Order of two Bloch levels at k = (1, 0, 0) in a body-centred tetragonal lattice with space group I4₁

A particle in the infinite continuum has H = −∇² + V, with

V = 1.5 C₁ + 0.8 C₂
C₁ = cos x cos z − cos y sin z
C₂ = cos(2x − y) cos z + cos(x + 2y) sin z

The coordinates are the phases bᵢ·r of the conventional cell's reciprocal basis, so ∇² = ∂x² + ∂y² + 1.5∂z², with energies in units of ħ²b₁²/2m. Reciprocal vectors G = (h, j, l) have integer entries with h + j + l even, and |G|² = h² + j² + 1.5l².

At Bloch vector k = (1, 0, 0), sector A is even under (x, y, z) → (−y, x + π, z + π/2). Sector B is odd under (−y, x + π, z + π/2). Bound their lowest levels, E_A and E_B, and Δ = E_B − E_A.

Bounds are rounded outwards (lower ones down, upper ones up). Percentages and bounds on Δ come from the printed numbers.

Term by term V ≥ −(1.5×2 + 0.8×2) = −4.6, and subdividing the cell proves V ≥ v = −2.6.

Sector A has symmetrized waves of kinetic energy 1, 3.5, 3.5, …, of which 14 are needed.

function | kinetic energy t | mean square
f₁ = sin x − sin y | 1 | 1
f₂ = sin(x + y) sin z − sin(x − y) cos z | 3.5 | 1/2
f₃ = sin(x + y) cos z + sin(x − y) sin z | 3.5 | 1/2
f₄ = sin(2x + y) − sin(x − 2y) | 5 | 1
f₅ = sin 2x cos z + sin 2y sin z | 5.5 | 1/2
f₆ = sin x sin 2z + sin y sin 2z | 7 | 1/2
f₇ = sin x cos 2z + sin y cos 2z | 7 | 1/2
f₈ = sin 3x − sin 3y | 9 | 1
f₉ = sin(2x + 2y) sin z + sin(2x − 2y) cos z | 9.5 | 1/2
f₁₀ = sin(2x + y) cos 2z + sin(x − 2y) cos 2z | 11 | 1/2
f₁₁ = sin(2x − y) sin 2z − sin(x + 2y) sin 2z | 11 | 1/2
f₁₂ = sin(3x − y) cos z − sin(x + 3y) sin z | 11.5 | 1/2
f₁₃ = sin 3x cos 2z + sin 3y cos 2z | 15 | 1/2
f₁₄ = sin(3x − 2y) sin 2z + sin(2x + 3y) sin 2z | 19 | 1/2

C₁f₁ = −(1/2) f₂ − (1/2) f₃ + (1/2) f₅
C₂f₁ = (1/2) f₂ − (1/2) f₅ + (1/2) f₉ + (1/2) f₁₂
Vf₁ = −0.35 f₂ − 0.75 f₃ + 0.35 f₅ + 0.4 f₉ + 0.4 f₁₂
C₁f₃ = −(1/4) f₁ + (1/4) f₄ − (1/4) f₆ + (1/4) f₇ + (1/4) f₁₀ + (1/4) f₁₁
C₂f₃ = (1/4) f₄ − (1/4) f₆ + (1/4) f₈ − (1/4) f₁₀ + (1/4) f₁₃ + (1/4) f₁₄
Vf₃ = −0.375 f₁ + 0.575 f₄ − 0.575 f₆ + 0.375 f₇ + 0.2 f₈ + 0.175 f₁₀ + 0.375 f₁₁ + 0.2 f₁₃ + 0.2 f₁₄

So f₁ has energy θ = 1, and squared couplings (after normalization) w₂ = 0.35²/2 = 0.06125, w₃ = 0.75²/2 = 0.28125, w₅ = 0.35²/2 = 0.06125, w₉ = 0.4²/2 = 0.08 and w₁₂ = 0.4²/2 = 0.08. Orthogonal to f₁ and f₃, H ≥ t + v ≥ 3.5 − 2.6 = 0.9. So E = 0.615 is a lower bound if the Schur complement of H − E on f₁ and f₃ is nonnegative. Each other function lowers that by at most the product of its couplings over t + v − E, which leaves [[a, b], [b, c]], with
a = 0.385 − 0.06125/0.285 − 0.06125/2.285 − 0.08/6.285 − 0.08/8.285 ≥ 0.1208
c = 1.4425 − 0.330625/1.785 − 0.235625/3.785 − 0.04/5.785 − 0.085625/7.785 − 0.02/11.785 − 0.02/15.785 ≥ 1.1741
b = −0.375
As a > 0 and ac ≥ b², E_A ≥ 0.615. From above, f₁ + u f₃ has energy (1 − 0.75 u + 1.75 u²)/(1 + 0.5 u²), and u = 0.29 gives E_A ≤ 0.893.

Sector B starts at t = 1, 3.5, 3.5, …, of which 14 are needed.

function | t | mean square
g₁ = sin x + sin y | 1 | 1
g₂ = sin(x + y) sin z + sin(x − y) cos z | 3.5 | 1/2
g₃ = sin(x + y) cos z − sin(x − y) sin z | 3.5 | 1/2
g₄ = sin(2x − y) − sin(x + 2y) | 5 | 1
g₅ = sin 2x cos z − sin 2y sin z | 5.5 | 1/2
g₆ = sin x sin 2z − sin y sin 2z | 7 | 1/2
g₇ = sin x cos 2z − sin y cos 2z | 7 | 1/2
g₈ = sin(2x + 2y) sin z − sin(2x − 2y) cos z | 9.5 | 1/2
g₉ = sin(2x + y) sin 2z − sin(x − 2y) sin 2z | 11 | 1/2
g₁₀ = sin(2x − y) cos 2z + sin(x + 2y) cos 2z | 11 | 1/2
g₁₁ = sin(3x − y) cos z + sin(x + 3y) sin z | 11.5 | 1/2
g₁₂ = sin(3x − 2y) + sin(2x + 3y) | 13 | 1
g₁₃ = sin 3x sin 2z − sin 3y sin 2z | 15 | 1/2
g₁₄ = sin(3x − 2y) cos 2z − sin(2x + 3y) cos 2z | 19 | 1/2

C₁g₁ = −(1/2) g₂ + (1/2) g₃ + (1/2) g₅
C₂g₁ = −(1/2) g₂ + (1/2) g₅ + (1/2) g₈ + (1/2) g₁₁
Vg₁ = −1.15 g₂ + 0.75 g₃ + 1.15 g₅ + 0.4 g₈ + 0.4 g₁₁
C₁g₂ = −(1/4) g₁ + (1/4) g₄ − (1/4) g₆ + (1/4) g₇ + (1/4) g₉ + (1/4) g₁₀
C₂g₂ = −(1/4) g₁ − (1/4) g₇ + (1/4) g₉ + (1/4) g₁₂ + (1/4) g₁₃ + (1/4) g₁₄
Vg₂ = −0.575 g₁ + 0.375 g₄ − 0.375 g₆ + 0.175 g₇ + 0.575 g₉ + 0.375 g₁₀ + 0.2 g₁₂ + 0.2 g₁₃ + 0.2 g₁₄

Here θ = 1, and w₂ = 1.15²/2 = 0.66125, w₃ = 0.75²/2 = 0.28125, w₅ = 1.15²/2 = 0.66125, w₈ = 0.4²/2 = 0.08 and w₁₁ = 0.4²/2 = 0.08. Keeping g₁ and g₂, with E = 0.15 below 3.5 − 2.6:
a = 0.85 − 0.28125/0.75 − 0.66125/2.75 − 0.08/6.75 − 0.08/8.75 ≥ 0.213
c = 1.675 − 0.140625/2.25 − 0.085625/4.25 − 0.235625/8.25 − 0.04/10.25 − 0.02/12.25 − 0.02/16.25 ≥ 1.557
b = −0.575
As a > 0 and ac ≥ b², E_B ≥ 0.15. From above, g₁ + u g₂ has energy (1 − 1.15 u + 1.75 u²)/(1 + 0.5 u²), and u = 0.42 gives E_B ≤ 0.76.

So far −0.743 ≤ Δ ≤ 0.145, which leaves the order open. Now let P project on a sector's n functions of least kinetic energy, listed above or not. Ritz's upper bound ignores the rest. Schur's lower bound keeps the couplings to them, but lowers V to −2.6 among them. Aronszajn's lowers W = V + 2.6 ≥ 0 to WP(PWP)⁻¹PW, and also bounds the second level, which Temple's inequality needs.

sector | n | Ritz (upper) | Schur | Aronszajn | Temple | (upper − best lower)/splitting | time
A | 1 | 1.00 | 0.34 | 0.41 | no bound | 189% | 4 ms
A | 3 | 0.870 | 0.789 | 0.798 | 0.661 | 23% | 4 ms
A | 7 | 0.851 | 0.817 | 0.819 | 0.748 | 10% | 4 ms
A | 16 | 0.835 | 0.824 | 0.824 | 0.794 | 3.5% | 5 ms
A | 36 | 0.826867 | 0.826805 | 0.826806 | 0.826313 | 0.020% | 8 ms
A | 85 | 0.8268129 | 0.8268117 | 0.8268117 | 0.8267962 | 0.00038% | 18 ms
B | 1 | 1.00 | −0.15 | 0.08 | no bound | 294% | 3 ms
B | 3 | 0.67 | 0.38 | 0.42 | 0.15 | 80% | 3 ms
B | 7 | 0.543 | 0.504 | 0.506 | 0.438 | 12% | 4 ms
B | 16 | 0.5221 | 0.5123 | 0.5126 | 0.4889 | 3.0% | 4 ms
B | 36 | 0.51438 | 0.51422 | 0.51422 | 0.51325 | 0.051% | 7 ms
B | 85 | 0.5142415 | 0.5142403 | 0.5142403 | 0.5142277 | 0.00038% | 18 ms

Hence −0.3125726 ≤ Δ ≤ −0.3125702, and B is lower. Among all the levels at this k (uncertified), E_A is band 4 and E_B is band 3.

First-order perturbation theory gives Δ = 0, missing the splitting. Second order gives 1 − 0.3425/2.5 − 0.06125/4.5 − 0.08/8.5 − 0.08/10.5 ≈ 0.8324 for A, which is provably too high, by about 1.8% of |Δ|. For B it gives 1 − 0.9425/2.5 − 0.66125/4.5 − 0.08/8.5 − 0.08/10.5 ≈ 0.4590, which is provably too low, by about 18% of |Δ|.

Against E_A ≈ 0.82681, at n = 7 the Ritz value, 0.85002, is 0.02321 too high and the Schur bound, 0.81766, is 0.00915 too low. The omitted part of the state has mean kinetic energy 9.7 and mean potential −0.3 (uncertified), where the bound assumes −2.6. Giving every omitted function the least of their kinetic energies, 7, makes the Schur bound 0.79182, which multiplies its error by 3.8. Using the floor −4.6 instead makes the Schur bound 0.79798, which multiplies its error by 3.2.